Two bosons in a one-dimensional trap with a point barrier

Two identical bosons A of mass 1 move on a continuous line, each in a harmonic trap with ħ = ω = 1, at whose centre sits a fixed point barrier B. Pairs repel by gδ(x − x′), with g(AA) = 0.5 and g(AB) = 2. E is the third level of even parity.

Bounds are rounded outwards (lower ones down, upper ones up). Gaps come from the printed numbers.

In mass-scaled coordinates this is a plane oscillator, where a pair of reduced mass μ makes a δ line of strength γ = g√μ: 0.5√(1/2) = 0.35355 for AA and 2√1 = 2.0000 for AB. Each ordering fills a wedge of angle φ, with cos²φ = (1/2) × 1/1² = 1/2 (45.00°) for AAB and φ = 90° for ABA. Free levels are 1, 3, 3, 5, 5, 5, 7, 7, …, and hard cores on all three pairs give 3 + 180°/90.00° in ABA, so 3 ≤ E ≤ 5.

In the free states with (2, 0) and (0, 2) quanta along and across AA, √π V = 0.35355 × [[1, 0], [0, 1/2]] + 2 × 2.0000 × [[3/8, 3/8], [3/8, 3/8]] ≈ [[1.854, 1.500], [1.500, 1.677]], with eigenvalues 0.263 and 3.268, so first order estimates 3 + 3.268/√π = 4.844.

Weinstein weakens each line by letting it act on only n Hermite modes. With G their free resolvent, each negative eigenvalue of 1/γ + G(ε) is a level lifted above ε. Take ε = 3.7 and the mode exp(−x²/2), which leaves 3.2 for the motion across. On one line G = Γ(−1.35)/2Γ(−0.85) = −0.2002. Between lines √π G = Σⱼ C(2j, j) 4⁻ʲ cos²ʲφ/(2j + 1 − ε):
AA and AB: −1/2.7 − (1/4)/0.7 + (3/32)/1.3 + (5/128)/3.3 + (35/2048)/5.3 + …, so the whole series gives G = −0.3603
AB and the other AB: −1/2.7, so G = −0.2090.
On AA and the normalized sum of the AB modes (whose coupling to AA gains √2), 1/γ + G = [[2.8284 − 0.2002, −0.5095], [−0.5095, 0.5000 − 0.2002 − 0.2090]], with eigenvalues −0.0077 and 2.73. Of three free levels under 3.7, two can stay, so E ≥ 3.7. At 3.75, [[2.667, −0.483], [−0.483, 0.133]] lifts zero of three, too few.

Rayleigh–Ritz with polynomials in each wedge's polar coordinates gives upper bounds. Gaps are relative to the shift from 3, about 1.14.
n | trial functions | lower | upper | gap | time
1 | hard cores | 3.70 | 5.00 | 114% | 40 ms
2 | 15 | 3.98 | 4.31 | 29% | 40 ms
4 | 45 | 4.123 | 4.138 | 1.3% | 60 ms
8 | 91 | 4.1344 | 4.1376 | 0.28% | 90 ms
16 | 191 | 4.13668 | 4.13757 | 0.078% | 0.16 s
32 | 305 | 4.13728 | 4.13757 | 0.025% | 0.38 s
So 4.13728 ≤ E ≤ 4.13757. Eight modes give 4.018 without AA (whose trial ⟨V⟩ is 0.096) and 3.174 without AB (whose trial ⟨V⟩ is 0.552).

The same methods enclose the other low levels of this symmetry.
level | free | bounds (lower at n = 8) | all cores hard
lowest | 1 | [2.2831, 2.2845] | 1 + 180°/90.00° ≈ 3.000 in ABA
second | 3 | [3.151584, 3.151614] | 1 + 180°/45.00° ≈ 5.000 in AAB
fourth | 5 | [5.133292, 5.133348] | 3 + 180°/45.00° ≈ 7.000 in AAB
fifth | 5 | [5.97114, 5.97199] | 5 + 180°/90.00° ≈ 7.000 in ABA
sixth | 5 | [6.0397, 6.0444] | 1 + 540°/90.00° ≈ 7.000 in ABA

Scaling all couplings:
g(AA), g(AB) | lower at n = 16 | upper
0.05, 0.2 | 3.1750845 | 3.1750902
0.25, 1 | 3.71535 | 3.71568
1, 4 | 4.5529 | 4.5542
5, 20 | 4.92829 | 4.92886